A donor in a prolate valley and a magnetic field

The masses along x, y and z are 1, 1 and 5. In effective atomic units H = ½(p_x + A_x)² + ½(p_y + A_y)² + 0.1p_z² − 1/r, with A = ½(−y, x, 0) for a field B = 1. Enclose E, the second level with L_z = m = 0 and even parity under z → −z, in the 3D continuum.

Bounds are rounded outwards (lower ones down, upper ones up). Gaps and percentages come from the printed numbers.

Without the attraction the spectrum starts at E₀ = 0.5, the lowest Landau level.

Lowering every inverse mass to 0.2 and dropping the harmonic term leaves a Coulomb level with n = 2, so E ≥ −1/(2·0.2·2²) ≥ −0.6250.

To prove E ≥ ε, show that H − ε has at most one negative eigenvalue. For a share t of the kinetic energy, write H − ε = [t(p² + λ²)/2 − 1/r] + W. The bracket is diagonal in the Sturmians, which are Coulomb functions with the common exponent λ and ⟨1/r⟩ = 1. Its entries are tλn − 1, with n = radial nodes + ℓ + 1, so only the first few are negative. W is a sum of squares ‖Xψ‖². Projecting each Xψ on a few Sturmians can only lower it, and leaves a finite matrix (Bazley–Fox).

Take t = 0.2, λ = 2.1 and ε = −0.0411, so that W = 0.4|p_x − ip_y − ½i(x − iy)|² + 0.025(x² + y²) + 0.0001 in this sector, where |X|² means X†X. Drop the last term, which is positive. Let c₁ to c₈ be ψ's coefficients on (nℓ) = 1s, 2s, 3s, 3d, 4s, 4d, 5s, 5d. The bracket is nonnegative on all others, and on these it gives
  −0.58c₁² − 0.16c₂² + 0.26c₃² + 0.26c₄² + 0.68c₅² + 0.68c₆² + 1.1c₇² + 1.1c₈².
Projected on n ≤ 3, the term in |p_x − ip_y − ½i(x − iy)|² adds
  0.3351(c₁ + 0.9742c₂ − 0.5926c₃ + 1.126c₄ − 0.8177c₅ + 0.6472c₆ + 0.1271c₇ − 0.1063c₈)²
  + 0.1242(c₂ + 1.880c₃ − 0.8216c₄ − 2.739c₅ + 2.255c₆ + 0.3610c₇ − 0.3020c₈)².
The term in x² + y² adds
  0.005399(c₁ − (3√2/2)c₂ + √3 c₃ − (√6/2)c₄ − (1/2)c₅ + (1/2)c₆)²
  + 0.01350(c₂ − √6 c₃ + (2√3/5)c₄ + (3√2/2)c₅ − (9√2/10)c₆ − (√10/5)c₇ + (√7/5)c₈)².
The sum has the diagonal −0.240, 0.320, 0.914, 0.783, 1.90, 1.48, 1.13, 1.12. Eliminating c₈ down to c₁ gives the pivots 1.12, 1.13, 1.45, 1.23, 0.783, 0.467, 0.0066, −1.33. With only one negative pivot, E ≥ −0.0411.

Now every square is projected on n ≤ N + 1 and ℓ ≤ max ℓ + 1. The upper bound is Rayleigh–Ritz's on n ≤ N, with its own λ, and both are checked in interval arithmetic.
N | max ℓ | functions | λ | t | lower | upper | gap/binding | seconds, given λ
2 | 1 | 2 | 2.1 | 0.2 | −0.05 | 0.63 | 1.7 | 0.07
3 | 2 | 4 | 1.9 | 0.2 | 0.038 | 0.132 | 0.24 | 0.06
5 | 4 | 9 | 2.5 | 0.113 | 0.088 | 0.1102 | 0.056 | 0.06
7 | 6 | 16 | 3 | 0.079 | 0.1022 | 0.10751 | 0.014 | 0.1
10 | 9 | 30 | 4 | 0.046 | 0.1057 | 0.10694 | 0.0032 | 0.1
14 | 13 | 56 | 5 | 0.03 | 0.10654 | 0.106857 | 8.1e-4 | 0.07
20 | 17 | 108 | 6 | 0.021 | 0.106769 | 0.1068500 | 2.1e-4 | 0.09
28 | 21 | 198 | 8 | 0.012 | 0.106826 | 0.1068492 | 5.9e-5 | 0.1
40 | 27 | 378 | 10 | 0.0077 | 0.1068431 | 0.1068490 | 1.5e-5 | 0.4
55 | 35 | 684 | 15 | 0.0034 | 0.1068471 | 0.1068489 | 4.6e-6 | 1
The binding energy obeys 0.3931511 ≤ E₀ − E ≤ 0.3931529, and relative gaps use its lower end. The earlier lower bounds fall short of the best upper one by 186% (heaviest mass) and 38% (the worked projection).

At N = 28 and ε = 0.106826, W = 0.494|p_x − ip_y − ½i(x − iy)|² + 0.0015(x² + y²) + 0.094p_z² + 0.003174. Without the term in |p_x − ip_y − ½i(x − iy)|², the bound is −3.9; without x² + y², the bound is 0.1043; without p_z², the bound is −0.48.

Keeping only the lowest angular momenta, at N = 28 and the same λ, with t searched afresh:
max ℓ | its weight in ψ at N = 55 (uncertified) | lower | upper
0 | 0.59013 | −0.32 | 0.50
2 | 0.39495 | −0.09 | 0.123
4 | 0.01378 | 0.044 | 0.1091
6 | 0.00107 | 0.10673 | 0.10707
8 | 6.4e-5 | 0.106818 | 0.106871

The best Ritz function's moments (uncertified) are ⟨1/r⟩ ≈ 0.621, ⟨x² + y²⟩ ≈ 1.67, ⟨z²⟩ ≈ 3.00, ⟨p_x² + p_y²⟩ ≈ 0.685 and ⟨p_z²⟩ ≈ 1.77.

Other levels, bounded the same way:
sector | level | lower | upper | level − E ≥ | ≤
m = 0, odd in z | 1 | −0.04810 | −0.04808 | −0.15495 | −0.15492
m = −1, even in z | 1 | −0.05750 | −0.05749 | −0.16435 | −0.16433
m = −1, odd in z | 1 | 0.13325 | 0.13327 | 0.02640 | 0.02643
m = 0, even in z | 1 | −0.67653 | −0.67642 | −0.78338 | −0.78326

Varying B:
B | E₀ | binding at least | at most
0.3 | 0.15 | 0.31195 | 0.31197
0.7 | 0.35 | 0.36530 | 0.36531
1 | 0.5 | 0.39315 | 0.39316
1.4 | 0.7 | 0.42235 | 0.42236